A lower bound worked in full for C₃HNO (SMILES O=C=NC#C), (4e, 4o)

The model geometry is planar Cs, with these bond lengths in Å: C1–O 1.15; C1–N 1.21; C2–N 1.27; C2–C3 1.21; C3–H 1.04. Angles: O–C1–N 180°, N–C2–C3 180°, C2–C3–H 180°, C2–N–C1 160°. H is the Coulomb Hamiltonian of 4 electrons in the 4 natural orbitals of a ¹A′ CASSCF/cc-pVDZ solution, with 15 inner orbitals (13 a′, 2 a″) kept full.

Orbitals (Cs labels; main atomic weights):
1 (a″): mixed π; O 2p 79%, C1 2p 12%
2 (a′): in-plane π(C1–O); O 2p 77%, C1 2p 13%
3 (a′): in-plane π*(C1–O, C1–N); C1 2p 50%, O 2p 18%, non-valence 18%
4 (a″): π*(C1–O, C1–N); C1 2p 49%, O 2p 17%, non-valence 19%

With E_pq = Σ_σ a†_pσ a_qσ, and leaving out the constant energy of the nuclei and inner orbitals, H = Σ h_pq E_pq + ½ Σ (pq|rs)(E_pq E_rs − δ_qr E_ps). The integrals below, rounded to whole millihartrees (mEh), define this finite model, whose lower bounds say nothing about the continuum. Those not related to them by permutation symmetry are zero.
h₁₁ = −2362, h₂₂ = −2363, h₃₃ = −1544, h₄₄ = −1518, h₁₄ = −486, h₂₃ = 484
(11|11) = 640, (22|22) = 637, (33|33) = 563, (44|44) = 555, (11|22) = 582, (11|33) = 528, (11|44) = 565, (22|33) = 568, (22|44) = 525, (33|44) = 516
(12|12) = 28, (13|13) = 15, (14|14) = 166, (23|23) = 167, (24|24) = 15, (34|34) = 21
(11|14) = 180, (11|23) = −156, (12|13) = −12, (12|24) = 11, (12|34) = −20, (13|24) = −15, (13|34) = 6, (14|22) = 155, (14|23) = −136, (14|33) = 108, (14|44) = 120, (22|23) = −176, (23|33) = −117, (23|44) = −105, (24|34) = −6

Enclose its lowest singlet energy E by a trial state and a certificate short enough to check.

Energy bounds are rounded outwards (lower ones down, upper ones up), and floors on eigenvalues and the certificate's constant are rounded down. Gaps come from the printed energies.

The determinant Φ with occupations |2200⟩ has E₀ = 2h₁₁ + 2h₂₂ + (11|11) + (22|22) + 4(11|22) − 2(12|12) = −5901. These orthogonal functions have its spin:
E₃₂E₄₁Φ, with squared norm 4 and coupling to Φ −2(13|24) + 4(14|23) = −514
E₃₂²Φ/2, with coupling to Φ (23|23) = 167, lies −2h₂₂ + 2h₃₃ − (22|22) + (33|33) − 4(11|22) + 4(11|33) + 2(12|12) − 2(13|13) = 1374 above it
E₄₁²Φ/2, with coupling to Φ (14|14) = 166
E₃₁²E₄₂²Φ/4, with coupling to Φ 0
On Φ and these, H − E₀ has the lower triangle [0; −514, 6766; 167, −504, 1374; 166, −504, 0, 1401; 0, −514, 166, 167, 2917]. The coefficients 1, 0.06, −0.1, −0.09, 0.02 give E ≤ −5901 − 65.3551/1.0329 ≤ −5964.27. Full CI, which is numerically exact, gives E ≤ −5966.092, so the correlation energy E₀ − E is 65.092 mEh.

On 4 electrons, H is a sum over pairs of K = (h + h′)/3 + v, where h and h′ act on the pair's two electrons and v is their repulsion. A singlet has on average 3 singlet and 3 triplet pairs. Each costs at least K's lowest eigenvalue for its spin (the D condition). The normalized pair 11 has 2×(−2362)/3 + 640 = −934.7, and 12 has (−2362 − 2363)/3 + 582 ± 28. Here are K's blocks, as rounded lower triangles, each with a floor on its eigenvalues that was proved by exact elimination.
Singlet 11, 14, 22, 23, 33, 44: [−934.7; 25.5, −562.3; 28.0, 15.6, −938.3; −17.0, −35.0, −20.7, −567.3; 15.0, 8.5, 167.0, 62.7, −466.3; 166.0, −59.4, 15.0, −8.5, 21.0, −457.0] ≥ −1010.0
Singlet 12, 13, 24, 34: [−965.0; −6.7, −759.0; 4.0, −156.0, −753.7; −151.0, −48.0, 50.3, −483.7] ≥ −1010.3
Triplet 12, 13, 24, 34: [−1021.0; 17.3, −789.0; 18.0, 116.0, −783.7; 121.0, 60.0, 62.3, −525.7] ≥ −1049.1
Triplet 14, 23: [−894.3; −5.0, −901.3] ≥ −904.0
So E ≥ −3×1010.3 − 3×1049.1 = −6178.2, a gap of 326% of the correlation energy.

Holes give the Q condition. The full shell has the Fock elements F₁₁ = −2362 + 640 + 2×582 − 28 + 2×528 − 15 + 2×565 − 166 = 1419, F₂₂ = −2363 + 637 + 2×582 − 28 + 2×568 − 167 + 2×525 − 15 = 1414, F₃₃ = −1544 + 563 + 2×528 − 15 + 2×568 − 167 + 2×516 − 21 = 2040, F₄₄ = −1518 + 555 + 2×565 − 166 + 2×525 − 15 + 2×516 − 21 = 2047, F₁₄ = 323 and F₂₃ = −313, and the energy tr(h + F) = −867. Its 4 holes have −F for h and the same repulsion, and form 3 singlet and 3 triplet pairs.
Singlet 11, 14, 22, 23, 33, 44: [−306.0; 102.3, −424.3; 28.0, 15.6, −305.7; −17.0, −35.0, −101.4, −416.3; 15.0, 8.5, 167.0, −17.9, −797.0; 166.0, 17.4, 15.0, −8.5, 21.0, −809.7] ≥ −869.1
Singlet 12, 13, 24, 34: [−334.3; −63.7, −610.0; 58.3, −156.0, −613.7; −151.0, 6.3, −6.7, −825.3] ≥ −868.7
Triplet 12, 13, 24, 34: [−390.3; −39.7, −640.0; −36.3, 116.0, −643.7; 121.0, 5.7, 5.3, −867.3] ≥ −897.4
Triplet 14, 23: [−756.3; −5.0, −750.3] ≥ −759.2
So E ≥ −867 − 3×869.1 − 3×897.4 = −6166.5, a gap of 308%.

Subtracting squares first does better. Let γ_pq = ⟨E_pq⟩ and Γ_pq,rs = Σ_στ ⟨a†_pσ a†_qτ a_sτ a_rσ⟩ = Γ_qp,sr = Γ_rs,pq in a real state, so that ⟨H⟩ = Σ h_pq γ_pq + ½ Σ (pr|qs) Γ_pq,rs. ‖B‖² is ⟨B†B⟩ summed over any spin components, P†_pq = a†_p↑a†_q↓ + a†_q↑a†_p↓ (one term if p = q), and σ_pq = a†_p σ a_q with Pauli's matrices.
s₁ = ‖E₁₄ − 0.88E₂₃ − 0.25E₃₂ + 0.22E₄₁‖² = 0.0484γ₁₁ + 0.0625γ₂₂ + 0.7744γ₃₃ + γ₄₄ + 1.0484Γ₁₄,₄₁ + 0.8369Γ₂₃,₃₂ + 0.44Γ₁₁,₄₄ − 0.8872Γ₁₂,₄₃ − 1.87Γ₁₃,₄₂ + 0.44Γ₂₂,₃₃
s₂ = ‖E₂₄ − 0.88E₁₃ + 0.79E₁₂ − 0.53E₄₃‖² = 0.6241γ₂₂ + 1.0553γ₃₃ + γ₄₄ − 1.3904γ₂₃ + 0.6241Γ₁₂,₂₁ + 0.7744Γ₁₃,₃₁ + Γ₂₄,₄₂ + 0.2809Γ₃₄,₄₃ − 1.3904Γ₁₂,₃₁ − 0.8374Γ₁₃,₂₄ + 0.9328Γ₁₃,₃₄ + 1.58Γ₁₄,₂₂ − 1.76Γ₁₄,₃₂ − 1.06Γ₂₃,₄₄
s₃ = ‖P†₁₁ + 0.17P†₂₂ + 0.1P†₄₄ + 0.06P†₃₃‖² = 1.0425 − γ₁₁ − 0.0289γ₂₂ − 0.0036γ₃₃ − 0.01γ₄₄ + 0.5Γ₁₁,₁₁ + 0.01445Γ₂₂,₂₂ + 0.0018Γ₃₃,₃₃ + 0.005Γ₄₄,₄₄ + 0.17Γ₁₁,₂₂ + 0.06Γ₁₁,₃₃ + 0.1Γ₁₁,₄₄ + 0.0102Γ₂₂,₃₃ + 0.017Γ₂₂,₄₄ + 0.006Γ₃₃,₄₄
s₄ = ‖σ₁₄ − 0.66σ₁₁ − 0.08σ₄₁‖² = 1.326γ₁₁ + 3γ₄₄ − 3.96γ₁₄ − 1.3068Γ₁₁,₁₁ − 2.0128Γ₁₄,₁₄ − 1.0064Γ₁₄,₄₁ + 3.6432Γ₁₁,₁₄ + 0.48Γ₁₁,₄₄
s₅ = ‖P†₁₂ + 0.21P†₂₄ − 0.12P†₃₄‖² = 2.117 − γ₁₁ − 1.0441γ₂₂ − 0.0144γ₃₃ − 0.0585γ₄₄ − 0.42γ₁₄ + 0.0504γ₂₃ + Γ₁₂,₁₂ + Γ₁₂,₂₁ + 0.0441Γ₂₄,₂₄ + 0.0441Γ₂₄,₄₂ + 0.0144Γ₃₄,₃₄ + 0.0144Γ₃₄,₄₃ + 0.42Γ₁₂,₂₄ − 0.24Γ₁₂,₃₄ + 0.42Γ₁₂,₄₂ − 0.24Γ₁₂,₄₃ − 0.0504Γ₂₄,₃₄ − 0.0504Γ₂₄,₄₃
s₆ = ‖P†₂₂ − 0.36P†₂₃ + 0.13P†₃₃‖² = 1.2761 − 1.1296γ₂₂ − 0.1465γ₃₃ + 0.8136γ₂₃ + 0.5Γ₂₂,₂₂ + 0.1296Γ₂₃,₂₃ + 0.1296Γ₂₃,₃₂ + 0.00845Γ₃₃,₃₃ − 0.72Γ₂₂,₂₃ + 0.13Γ₂₂,₃₃ − 0.0936Γ₂₃,₃₃
s₇ = ‖E₂₄ + 0.67E₁₃ + 0.67E₄₃ − 0.06E₁₂‖² = 0.0036γ₂₂ + 0.8978γ₃₃ + γ₄₄ − 0.0804γ₂₃ + 0.0036Γ₁₂,₂₁ + 0.4489Γ₁₃,₃₁ + Γ₂₄,₄₂ + 0.4489Γ₃₄,₄₃ − 0.0804Γ₁₂,₃₁ − 0.0804Γ₁₃,₂₄ + 0.8978Γ₁₃,₃₄ − 0.12Γ₁₄,₂₂ + 1.34Γ₁₄,₃₂ + 1.34Γ₂₃,₄₄
s₈ = ‖P†₂₂ − 0.18P†₁₁ + 0.13P†₃₃ + 0.02P†₄₄‖² = 1.0497 − 0.0324γ₁₁ − γ₂₂ − 0.0169γ₃₃ − 0.0004γ₄₄ + 0.0162Γ₁₁,₁₁ + 0.5Γ₂₂,₂₂ + 0.00845Γ₃₃,₃₃ + 0.0002Γ₄₄,₄₄ − 0.18Γ₁₁,₂₂ − 0.0234Γ₁₁,₃₃ − 0.0036Γ₁₁,₄₄ + 0.13Γ₂₂,₃₃ + 0.02Γ₂₂,₄₄ + 0.0026Γ₃₃,₄₄
s₉ = ‖E₂₃ + 0.9E₁₄ − 0.06E₄₁ + 0.01E₃₂‖² = 0.0036γ₁₁ + 0.0001γ₂₂ + γ₃₃ + 0.81γ₄₄ + 0.8136Γ₁₄,₄₁ + 1.0001Γ₂₃,₃₂ − 0.108Γ₁₁,₄₄ − 0.102Γ₁₂,₄₃ + 1.7988Γ₁₃,₄₂ + 0.02Γ₂₂,₃₃

In ⟨H⟩ − 251.7s₁ − 17s₂ − 219s₃ − 14.9s₄ − 59.3s₅ − 60.7s₆ − 55s₇ − 61s₈ − 39s₉, these coefficients change:
constant: −1.0425×219 − 2.117×59.3 − 1.2761×60.7 − 1.0497×61 ≥ −495.34
γ₁₁: −2362 − 0.0484×251.7 + 219 − 1.326×14.9 + 59.3 + 0.0324×61 − 0.0036×39 ≈ −2113.8
γ₂₂: −2363 − 0.0625×251.7 − 0.6241×17 + 0.0289×219 + 1.0441×59.3 + 1.1296×60.7 − 0.0036×55 + 61 − 0.0001×39 ≈ −2191.73
γ₃₃: −1544 − 0.7744×251.7 − 1.0553×17 + 0.0036×219 + 0.0144×59.3 + 0.1465×60.7 − 0.8978×55 + 0.0169×61 − 39 ≈ −1833.67
γ₄₄: −1518 − 251.7 − 17 + 0.01×219 − 3×14.9 + 0.0585×59.3 − 55 + 0.0004×61 − 0.81×39 ≈ −1912.31
γ₁₄: −972 + 3.96×14.9 + 0.42×59.3 = −888.09
γ₂₃: 968 + 1.3904×17 − 0.0504×59.3 − 0.8136×60.7 + 0.0804×55 ≈ 943.68
Γ₁₁,₁₁: 320 − 0.5×219 + 1.3068×14.9 − 0.0162×61 ≈ 228.98
Γ₁₂,₁₂: 582 − 59.3 = 522.7
Γ₁₂,₂₁: 28 − 0.6241×17 − 59.3 − 0.0036×55 ≈ −42.11
Γ₁₃,₃₁: 15 − 0.7744×17 − 0.4489×55 ≈ −22.85
Γ₁₄,₁₄: 565 + 2.0128×14.9 ≈ 594.99
Γ₁₄,₄₁: 166 − 1.0484×251.7 + 1.0064×14.9 − 0.8136×39 ≈ −114.62
Γ₂₂,₂₂: 318.5 − 0.01445×219 − 0.5×60.7 − 0.5×61 ≈ 254.49
Γ₂₃,₂₃: 568 − 0.1296×60.7 ≈ 560.13
Γ₂₃,₃₂: 167 − 0.8369×251.7 − 0.1296×60.7 − 1.0001×39 ≈ −90.52
Γ₂₄,₂₄: 525 − 0.0441×59.3 ≈ 522.38
Γ₂₄,₄₂: 15 − 17 − 0.0441×59.3 − 55 ≈ −59.62
Γ₃₃,₃₃: 281.5 − 0.0018×219 − 0.00845×60.7 − 0.00845×61 ≈ 280.08
Γ₃₄,₃₄: 516 − 0.0144×59.3 ≈ 515.15
Γ₃₄,₄₃: 21 − 0.2809×17 − 0.0144×59.3 − 0.4489×55 ≈ −9.32
Γ₄₄,₄₄: 277.5 − 0.005×219 − 0.0002×61 ≈ 276.39
Γ₁₁,₁₄: 360 − 3.6432×14.9 ≈ 305.72
Γ₁₁,₂₂: 28 − 0.17×219 + 0.18×61 = 1.75
Γ₁₁,₃₃: 15 − 0.06×219 + 0.0234×61 ≈ 3.29
Γ₁₁,₄₄: 166 − 0.44×251.7 − 0.1×219 − 0.48×14.9 + 0.0036×61 + 0.108×39 ≈ 30.63
Γ₁₂,₂₄: 22 − 0.42×59.3 ≈ −2.91
Γ₁₂,₃₁: −24 + 1.3904×17 + 0.0804×55 ≈ 4.06
Γ₁₂,₃₄: −30 + 0.24×59.3 ≈ −15.77
Γ₁₂,₄₂: 310 − 0.42×59.3 ≈ 285.09
Γ₁₂,₄₃: −272 + 0.8872×251.7 + 0.24×59.3 + 0.102×39 ≈ −30.48
Γ₁₃,₂₄: −40 + 0.8374×17 + 0.0804×55 ≈ −21.34
Γ₁₃,₃₄: 12 − 0.9328×17 − 0.8978×55 ≈ −53.24
Γ₁₃,₄₂: −272 + 1.87×251.7 − 1.7988×39 ≈ 128.53
Γ₁₄,₂₂: 22 − 1.58×17 + 0.12×55 = 1.74
Γ₁₄,₃₂: −30 + 1.76×17 − 1.34×55 = −73.78
Γ₂₂,₂₃: −352 + 0.72×60.7 ≈ −308.3
Γ₂₂,₃₃: 167 − 0.44×251.7 − 0.0102×219 − 0.13×60.7 − 0.13×61 − 0.02×39 ≈ 37.42
Γ₂₂,₄₄: 15 − 0.017×219 − 0.02×61 ≈ 10.06
Γ₂₃,₃₃: −234 + 0.0936×60.7 ≈ −228.32
Γ₂₃,₄₄: −12 + 1.06×17 − 1.34×55 = −67.68
Γ₂₄,₃₄: −210 + 0.0504×59.3 ≈ −207.01
Γ₂₄,₄₃: −12 + 0.0504×59.3 ≈ −9.01
Γ₃₃,₄₄: 21 − 0.006×219 − 0.0026×61 ≈ 19.53
Sharing each, unrounded, among its equal moments gives new integrals, and a new K.
Singlet 11, 14, 22, 23, 33, 44: [−951.24; 6.85, −861.66; 1.75, 1.23, −952.18; −16.97, −56.89, 4.43, −872.19; 3.29, 8.49, 37.42, 60.98, −662.29; 30.63, −39.62, 10.06, −47.86, 19.53, −722.09] ≥ −957.27
Singlet 12, 13, 24, 34: [−954.59; 3.31, −810.68; −6.92, 53.59, −905.24; −23.12, −66.63, 49.27, −742.83] ≥ −957.29
Triplet 12, 13, 24, 34: [−870.37; −0.75, −764.97; 4.02, −74.93, −786.01; 7.36, 13.40, 58.28, −724.19] ≥ −870.78
Triplet 14, 23: [−632.43; 16.89, −691.15] ≥ −695.67
So E ≥ −495.34 − 3×957.29 − 3×870.78 = −5979.55, a gap of 21%, and with the short trial state −5979.55 ≤ E ≤ −5964.27.

What each square buys, with the weights optimized afresh each time:
square | E ≥ with those up to it | E ≥ with all but it
s₁ | −6059.2 | −6143.9
s₂ | −6059.1 | −5987.6
s₃ | −6053.6 | −6048.8
s₄ | −6014.5 | −6009.8
s₅ | −6002.2 | −6014.5
s₆ | −5984.9 | −5988.2
s₇ | −5984.2 | −5983.9
s₈ | −5982.5 | −5984.1
s₉ | −5979.4 | −5982.5

A semidefinite program over all squares of aa, a†a† and a†a (DQG) certifies −5967.426 (a gap of 2.0%, in 0.04 s). Adding T1 and T2′, the sums of two squares of cubic operators whose three-electron terms cancel, gives −5966.444 (a gap of 0.54%, in 0.09 s).